5-state Potts model on the bcc lattice, with J₁, J₂, J₃ and J₄

The infinite bcc lattice consists of the integer points (x, y, z) with all three coordinates even or all odd, with metric R² = x² + y² + z². Each site has one of 5 colours s, and H = Σ J δ(sᵢ, sⱼ), counting each pair once, with couplings labelled by symmetry class.

class | R² | example | pairs per site
1 | 3 | (0,0,0) to (1,1,1) | 4
2 | 4 | (0,0,0) to (2,0,0) | 3
3 | 8 | (0,0,0) to (2,2,0) | 6
4 | 11 | (0,0,0) to (3,1,1) | 12

Bound the ground-state energy per site, E₀, for (J₁, J₂, J₃, J₄) = (3, 3, 2, 1), (2, 1, 1, 1), (4, −2, 1, −1), (8, 7, 2, −3), (6, −3, 1, 1) and (10, 5, 1, 10).

With spatial averages P = ⟨δ(sᵢ, sⱼ)⟩, the energy per site is E = 4J₁P₁ + 3J₂P₂ + 6J₃P₃ + 12J₄P₄. An inequality that holds in every state of a small cluster can be averaged over all the cluster's symmetry images. That makes it a linear constraint on these moments in any configuration, periodic or not. Below, a, b, c, … are the values on a cluster's sites, in order, and brackets give the classes of their pairs. Each step adds a constraint that the last optimum violates, and minimizes E again. The steps were picked from a wider search, with the final certificate known.

For (3, 3, 2, 1), E = 12P₁ + 9P₂ + 12P₃ + 12P₄. Term by term, E ≥ 0 at the moments (P₁, P₂, P₃, P₄) = (0, 0, 0, 0).
On the 6-site cluster a (0,0,0), b (2,0,0), c (0,2,0), d (3,1,1), e (1,3,1), f (0,0,2) [bd, ce in class 1; ab, ac, af in 2; bc, bf, cf, de in 3; ad, ae, be, cd, df, ef in 4], unit weights give ⟨Σ N²⟩ = 6 + 4P₁ + 6P₂ + 8P₃ + 12P₄ ≥ 4+1+1+1+1, or L₁ = −1 + 2P₁ + 3P₂ + 4P₃ + 6P₄ ≥ 0. Here N is the total weight of the sites of one colour, and 5 integers with a given sum have the least Σ N² when as equal as possible. It was −1 at the last optimum; now linear programming gives E ≥ 2 at (0, 0, 0, 1/6).
On the octahedron a (1,1,−1), b (0,0,0), c (2,0,0), d (0,2,0), e (2,2,0), f (1,1,1) [ab, ac, ad, ae, bf, cf, df, ef in 1; af, bc, bd, ce, de in 2; be, cd in 3], unit weights give ⟨Σ N²⟩ = 6 + 16P₁ + 10P₂ + 4P₃ ≥ 4+1+1+1+1, or L₂ = −1 + 8P₁ + 5P₂ + 2P₃ ≥ 0. It was −1; now E ≥ 13/5 at (0, 1/5, 0, 1/15).
On a (0,0,0), b (2,2,0), c (1,−1,1), d (−1,1,1), e (2,0,2), f (0,2,2) [ac, ad, ce, df in 1; ab, ae, af, be, bf, cd, ef in 3; bc, bd, cf, de in 4], unit weights give ⟨Σ N²⟩ = 6 + 8P₁ + 14P₃ + 8P₄ ≥ 4+1+1+1+1, or L₃ = −1 + 4P₁ + 7P₃ + 4P₄ ≥ 0. It was −11/15; now E ≥ 3 at (0, 1/7, 1/7, 0).
On a (0,0,0), b (2,0,0), c (0,2,0), d (3,1,1), e (1,3,1), f (0,0,2), g (1,1,3) [bd, ce, fg in 1; ab, ac, af in 2; bc, bf, cf, de, dg, eg in 3; ad, ae, ag, be, bg, cd, cg, df, ef in 4], unit weights give ⟨Σ N²⟩ = 7 + 6P₁ + 6P₂ + 12P₃ + 18P₄ ≥ 4+4+1+1+1, or L₄ = −2 + 3P₁ + 3P₂ + 6P₃ + 9P₄ ≥ 0. It was −5/7; now E ≥ 11/3 at (17/216, 2/27, 0, 37/216).
On a (1,1,−1), b (0,0,0), c (2,0,0), d (0,2,0), e (2,2,0), f (−1,1,1), g (1,1,1) [ab, ac, ad, ae, bf, bg, cg, df, dg, eg in 1; ag, bc, bd, ce, de, fg in 2; af, be, cd in 3; cf, ef in 4], unit weights give ⟨Σ N²⟩ = 7 + 20P₁ + 12P₂ + 6P₃ + 4P₄ ≥ 4+4+1+1+1, or L₅ = −2 + 10P₁ + 6P₂ + 3P₃ + 2P₄ ≥ 0. It was −23/54; now E ≥ 4 at (1/6, 0, 0, 1/6).
On a (0,0,0), b (2,0,0), c (0,2,0), d (1,1,1), e (3,1,1), f (1,3,1), g (0,0,2), k (1,1,3) [ad, bd, be, cd, cf, dg, gk in 1; ab, ac, ag, de, df, dk in 2; bc, bg, cg, ef, ek, fk in 3; ae, af, ak, bf, bk, ce, ck, eg, fg in 4], unit weights give ⟨Σ N²⟩ = 8 + 14P₁ + 12P₂ + 12P₃ + 18P₄ ≥ 4+4+4+1+1, or L₆ = −3 + 7P₁ + 6P₂ + 6P₃ + 9P₄ ≥ 0. It was −1/3; now E ≥ 87/20 at (3/40, 3/20, 0, 7/40).
On a (1,1,−1), b (0,0,0), c (2,0,0), d (0,2,0), e (1,−1,1), f (−1,1,1), g (1,1,1), k (0,0,2) [ab, ac, ad, be, bf, bg, ce, cg, df, dg, ek, fk, gk in 1; ag, bc, bd, bk, eg, fg in 2; ae, af, cd, ck, dk, ef in 3; ak, cf, de in 4], unit weights give ⟨Σ N²⟩ = 8 + 26P₁ + 12P₂ + 12P₃ + 6P₄ ≥ 4+4+4+1+1, or L₇ = −3 + 13P₁ + 6P₂ + 6P₃ + 3P₄ ≥ 0. It was −3/5; now E ≥ 9/2 at (1/8, 1/6, 0, 1/8).
The certificate is E − 9/2 = (5/4)L₆ + (1/4)L₇ + 3P₃, in which no term is negative. From above, a search of periodic cells suggests colour 1 at (0,0,0); colour 2 at (1,3,1); colour 3 at (1,1,1), (0,0,2); colour 4 at (2,0,0), (3,1,1); otherwise colour 5, with periods (2,2,2), (2,−2,2), (−2,2,2) (8-site cell). Per cell 6 of 32, 0 of 24, 0 of 48 and 18 of 96 pairs are alike, and the moments are (3/16, 0, 0, 3/16), so E₀ = 9/2.
Relative to the ordering energy (a uniformly random configuration’s energy minus this one’s), 9 − 9/2 = 9/2, the gap went 100%, 56%, 42%, 33%, 19%, 11%, 3.3%, 0, and dropping one constraint reopens it to 6.2% (L₆) or 3.3% (L₇). The simpler choice of colour 1 where 2x + z ≡ 0 mod 5; colour 2 for 4; colour 3 for 1; colour 4 for 2; otherwise colour 5 (5-site cell) has moments (0, 1/3, 0, 1/3), so the certificate's nonzero term is L₆ = 2, and it lies (5/4)·2 = 5/2 above the lower bound.

For (2, 1, 1, 1), E = 8P₁ + 3P₂ + 6P₃ + 12P₄. With L₁ to L₇, E ≥ 2 at (0, 1/3, 1/6, 0).
On a (1,1,−1), b (0,0,0), c (2,2,0), d (1,−1,1), e (−1,1,1), f (2,0,2), g (0,2,2) [ab, ac, bd, be, df, eg in 1; ad, ae, bc, bf, bg, cf, cg, de, fg in 3; af, ag, cd, ce, dg, ef in 4], unit weights give ⟨Σ N²⟩ = 7 + 12P₁ + 18P₃ + 12P₄ ≥ 4+4+1+1+1, or L₈ = −2 + 6P₁ + 9P₃ + 6P₄ ≥ 0. It was −1/2; now E ≥ 13/6 at (0, 5/18, 2/9, 0).
On a (1,−1,−1), b (−1,1,−1), c (0,0,0), d (2,0,0), e (0,2,0), f (−1,−1,1), g (1,1,1), k (0,0,2) [ac, ad, bc, be, cf, cg, dg, eg, fk, gk in 1; cd, ce, ck in 2; ab, af, ag, bf, bg, de, dk, ek, fg in 3; ae, ak, bd, bk, df, ef in 4], unit weights give ⟨Σ N²⟩ = 8 + 20P₁ + 6P₂ + 18P₃ + 12P₄ ≥ 4+4+4+1+1, or L₉ = −3 + 10P₁ + 3P₂ + 9P₃ + 6P₄ ≥ 0. It was −1/6; now E ≥ 9/4 at (0, 1/4, 1/4, 0).
The certificate is E − 9/4 = (1/4)L₆ + (1/2)L₉ + (5/4)P₁ + (27/4)P₄. Take colour 1 at (0,0,0); colour 2 at (0,2,0); colour 3 at (2,0,0), (0,0,2); colour 4 at (1,1,1), (1,3,1); otherwise colour 5, with periods (2,2,2), (2,−2,2), (−2,2,2) (8-site cell). Per cell 0 of 32, 6 of 24, 12 of 48 and 0 of 96 pairs are alike, which matches the optimum, so E₀ = 9/4.
Relative to the ordering energy, 29/5 − 9/4 = 71/20, the gap went 7.0%, 2.3%, 0, and dropping one constraint reopens it to 0.34% (L₆) or 2.3% (L₉). For general couplings the multipliers are (3J₂ − 2J₃)/4 on L₆, (2J₃ − J₂)/2 on L₉, (16J₁ − J₂ − 26J₃)/4 on P₁ and (48J₄ − 15J₂ − 6J₃)/4 on P₄. Varying J₄ alone, the proof holds for J₄ ≥ 7/16.

For (4, −2, 1, −1), E = 16P₁ − 6P₂ + 6P₃ − 12P₄. With L₁ to L₉, E ≥ −18 at (0, 1, 0, 1).
On (0,0,0), (3,1,1), (1,3,1) [bc in 3; ab, ac in 4], weights −1, 1, 1 give ⟨Σ N²⟩ = 3 + 2P₃ − 4P₄ ≥ 1, or L₁₀ = 1 + P₃ − 2P₄ ≥ 0. It was −1; now E ≥ −12 at (0, 1, 0, 1/2).
On (−2,0,0), (0,0,0), (1,1,1) [bc in 1; ab in 2; ac in 4], weights −1, 1, 1 give ⟨Σ N²⟩ = 3 + 2P₁ − 2P₂ − 2P₄ ≥ 1, or L₁₁ = 1 + P₁ − P₂ − P₄ ≥ 0. It was −1/2; now E ≥ −9 at (0, 1/2, 0, 1/2).
On a (0,0,0), b (1,1,1), c (3,1,1), d (0,2,2) [ab, bd in 1; bc in 2; ad in 3; ac, cd in 4], weights 1, 1, −1, 1 give ⟨Σ N²⟩ = 4 + 4P₁ − 2P₂ + 2P₃ − 4P₄ ≥ 1+1, or L₁₂ = 1 + 2P₁ − P₂ + P₃ − 2P₄ ≥ 0. It was −1/2; now E ≥ −6 at (0, 13/15, 2/15, 2/15).
The certificate is E + 6 = 6L₁₂ + 4P₁. Take colour 1 where z ≡ 0 mod 3; colour 2 for 1; otherwise colour 3 (3-site cell). Per cell 0 of 12, 6 of 9, 6 of 18 and 12 of 36 pairs are alike, and the moments are (0, 2/3, 1/3, 1/3), so E₀ = −6.
Relative to the ordering energy, 4/5 + 6 = 34/5, the gap went 176%, 88%, 44%, 0, and dropping one constraint reopens it to 44% (L₁₂). The simpler choice of colour 1 where x ≡ 0 mod 2; otherwise colour 2 (2-site cell) has moments (0, 1, 1, 0), so the certificate's nonzero term is L₁₂ = 1, and it lies 6·1 = 6 above the lower bound.

For (8, 7, 2, −3), E = 32P₁ + 21P₂ + 12P₃ − 36P₄. With L₁ to L₁₂, E ≥ −24 at (0, 0, 1, 1).
On (0,0,0), (0,2,0), (3,1,1) [ab in 2; ac, bc in 4], weights 1, 1, −1 give ⟨Σ N²⟩ = 3 + 2P₂ − 4P₄ ≥ 1, or L₁₃ = 1 + P₂ − 2P₄ ≥ 0. It was −1; now E ≥ −167/11 at (1/22, 1/11, 1/11, 6/11).
On a (0,0,0), b (2,0,0), c (0,2,0), d (2,2,0), e (1,1,3) [ab, ac, bd, cd in 2; ad, bc in 3; ae, be, ce, de in 4], weights 1, 1, 1, 1, −1 give ⟨Σ N²⟩ = 5 + 8P₂ + 4P₃ − 8P₄ ≥ 1+1+1, or L₁₄ = 1 + 4P₂ + 2P₃ − 4P₄ ≥ 0. It was −7/11; now E ≥ −27/2 at (0, 1/6, 1/3, 7/12).
On a (0,0,0), b (2,0,0), c (0,2,0), d (2,2,0), e (1,1,1), f (1,1,3) [ae, be, ce, de in 1; ab, ac, bd, cd, ef in 2; ad, bc in 3; af, bf, cf, df in 4], weights 1, 1, 1, 1, 1, −1 give ⟨Σ N²⟩ = 6 + 8P₁ + 6P₂ + 4P₃ − 8P₄ ≥ 1+1+1+1, or L₁₅ = 1 + 4P₁ + 3P₂ + 2P₃ − 4P₄ ≥ 0. It was −1/6; now E ≥ −63/5 at (0, 1/5, 2/5, 3/5).
On a (−1,1,−1), b (1,1,−1), c (0,0,0), d (2,0,0), e (0,2,0), f (2,2,0), g (−1,1,1), k (1,1,1), with [ab] for δ(a, b), add these lines, whose means follow the arrows:
  4([ac] + [ae] + [bd] + [bf] + [cg] + [dk] + [eg] + [fk]) + 2([bc] + [be] + [ck] + [ek]) → 40P₁
  7([ag] + [df]) + 2([bk] + [ce]) − 2([ab] + [cd] + [ef] + [gk]) → 10P₂
  −2([ak] + [bg] + [cf] + [de]) → −8P₃
  −6([ad] + [af] + [dg] + [fg]) → −24P₄
Over 5⁸ states the least sum is −10, so L₁₆ = 5 + 20P₁ + 5P₂ − 4P₃ − 12P₄ ≥ 0. It was −14/5; now E ≥ −284/25 at (1/20, 1/5, 4/25, 53/100).
On the sites of L₆, weights 1, 1, 1, 1, −1, −1, 1, −1 give ⟨Σ N²⟩ = 8 + 2P₁ + 12P₃ − 18P₄ ≥ 1+1, or L₁₇ = 3 + P₁ + 6P₃ − 9P₄ ≥ 0. It was −19/25; now E ≥ −1968/181 at (21/724, 21/181, 32/181, 329/724).
The certificate is E + 1968/181 = (201/181)L₁₄ + (789/181)L₁₅ + (126/181)L₁₆ + (116/181)L₁₇. Take colour 1 where x − 4y + z ≡ 0 mod 12; colour 2 for 10; colour 3 for 4; colour 4 for 6; otherwise colour 5 (6-site cell). Per cell 2 of 24, 0 of 18, 10 of 36 and 28 of 72 pairs are alike, and the moments are (1/12, 0, 5/18, 7/18), so −1968/181 ≤ E₀ ≤ −8. The gap, (789/181)·(1/3) + (126/181)·(8/9) + (116/181)·(5/4) = 520/181, comes from L₁₅ = 1/3, L₁₆ = 8/9 and L₁₇ = 5/4. The search did not close it.
Relative to the ordering energy, 29/5 + 8 = 69/5, the gap went 116%, 52%, 40%, 33%, 24%, 21%, and dropping one constraint widens it to 24% (L₁₄), 22% (L₁₅), 33% (L₁₆) or 24% (L₁₇). The simpler choice of colour 1 where 2x + z ≡ 0 mod 5; colour 2 for 4; colour 3 for 1; colour 4 for 2; otherwise colour 5 (5-site cell) has moments (0, 1/3, 0, 1/3), so the certificate's nonzero terms are L₁₄ = 1, L₁₅ = 2/3 and L₁₆ = 8/3, and it lies (201/181)·1 + (789/181)·(2/3) + (126/181)·(8/3) = 1063/181 above the lower bound.

For (6, −3, 1, 1), E = 24P₁ − 9P₂ + 6P₃ + 12P₄. With L₁ to L₁₇, E ≥ −23/3 at (0, 1, 2/9, 0).
On (0,0,0), (2,0,0), (0,2,0) [ab, ac in 2; bc in 3], weights −1, 1, 1 give ⟨Σ N²⟩ = 3 − 4P₂ + 2P₃ ≥ 1, or L₁₈ = 1 − 2P₂ + P₃ ≥ 0. It was −7/9; now E ≥ −25/6 at (0, 11/18, 2/9, 0).
On the tetrahedron a (0,0,0), b (2,0,0), c (0,2,0), d (0,0,2) [ab, ac, ad in 2; bc, bd, cd in 3], weights −1, 1, 1, 1 give ⟨Σ N²⟩ = 4 − 6P₂ + 6P₃ ≥ 1+1, or L₁₉ = 1 − 3P₂ + 3P₃ ≥ 0. It was −1/6; now E ≥ −4 at (0, 2/3, 1/3, 0).
The certificate is E + 4 = 3L₁₈ + L₁₉ + 24P₁ + 12P₄. Take colour 1 where z ≡ 0 mod 4; colour 2 for 3; colour 3 for 1; otherwise colour 4 (4-site cell). Per cell 0 of 16, 8 of 12, 8 of 24 and 0 of 48 pairs are alike, which matches the optimum, so E₀ = −4.
Relative to the ordering energy, 33/5 + 4 = 53/5, the gap went 35%, 1.6%, 0, and dropping one constraint reopens it to 9.4% (L₁₈) or 1.6% (L₁₉). As P₃ = 1/3 − L₁₈ + (2/3)L₁₉, any configuration within ε of E₀ has 1/3 − (1/3)ε ≤ P₃ ≤ 1/3 + (2/3)ε.

For (10, 5, 1, 10), E = 40P₁ + 15P₂ + 6P₃ + 120P₄. With L₁ to L₁₉, E ≥ 4 at (0, 0, 2/3, 0).
On a (−1,1,−1), b (1,1,−1), c (0,0,0), d (2,0,0), e (0,2,0), f (2,2,0), g (−1,1,1), k (1,1,1) [ac, ae, bc, bd, be, bf, cg, ck, dk, eg, ek, fk in 1; ab, ag, bk, cd, ce, df, ef, gk in 2; ak, bg, cf, de in 3; ad, af, dg, fg in 4], unit weights give ⟨Σ N²⟩ = 8 + 24P₁ + 16P₂ + 8P₃ + 8P₄ ≥ 4+4+4+1+1, or L₂₀ = −3 + 12P₁ + 8P₂ + 4P₃ + 4P₄ ≥ 0. It was −1/3; now E ≥ 9/2 at (0, 0, 3/4, 0).
The certificate is E − 9/2 = (3/2)L₂₀ + 22P₁ + 3P₂ + 114P₄. Take colour 1 where x + y − z ≡ 0, 6 mod 12; colour 2 for 2, 8; colour 3 for 4, 10; colour 4 for 1, 5, 9; otherwise colour 5 (12-site cell). Per cell 0 of 48, 0 of 36, 54 of 72 and 0 of 144 pairs are alike, which matches the optimum, so E₀ = 9/2.
Relative to the ordering energy, 181/5 − 9/2 = 317/10, the gap went 1.6%, 0, and dropping one constraint reopens it to 1.6% (L₂₀). For general couplings the multipliers are 3J₃/2 on L₂₀, 4J₁ − 18J₃ on P₁, 3J₂ − 12J₃ on P₂ and 12J₄ − 6J₃ on P₄. Varying J₃ alone, the proof holds for 0 ≤ J₃ ≤ 5/4. Below 0 the structure is beaten by colour 1 where x + y + z ≡ 0 mod 4; colour 2 for 2; colour 3 for 3; otherwise colour 4 (4-site cell), with moments (0, 0, 1, 0). Above 5/4 it is beaten by colour 1 at (0,0,0); colour 2 at (0,2,0); colour 3 at (2,0,0), (0,0,2); colour 4 at (1,1,1), (1,3,1); otherwise colour 5, with periods (2,2,2), (2,−2,2), (−2,2,2) (8-site cell), with moments (0, 1/4, 1/4, 0).

The searches whose results were kept took 2 s.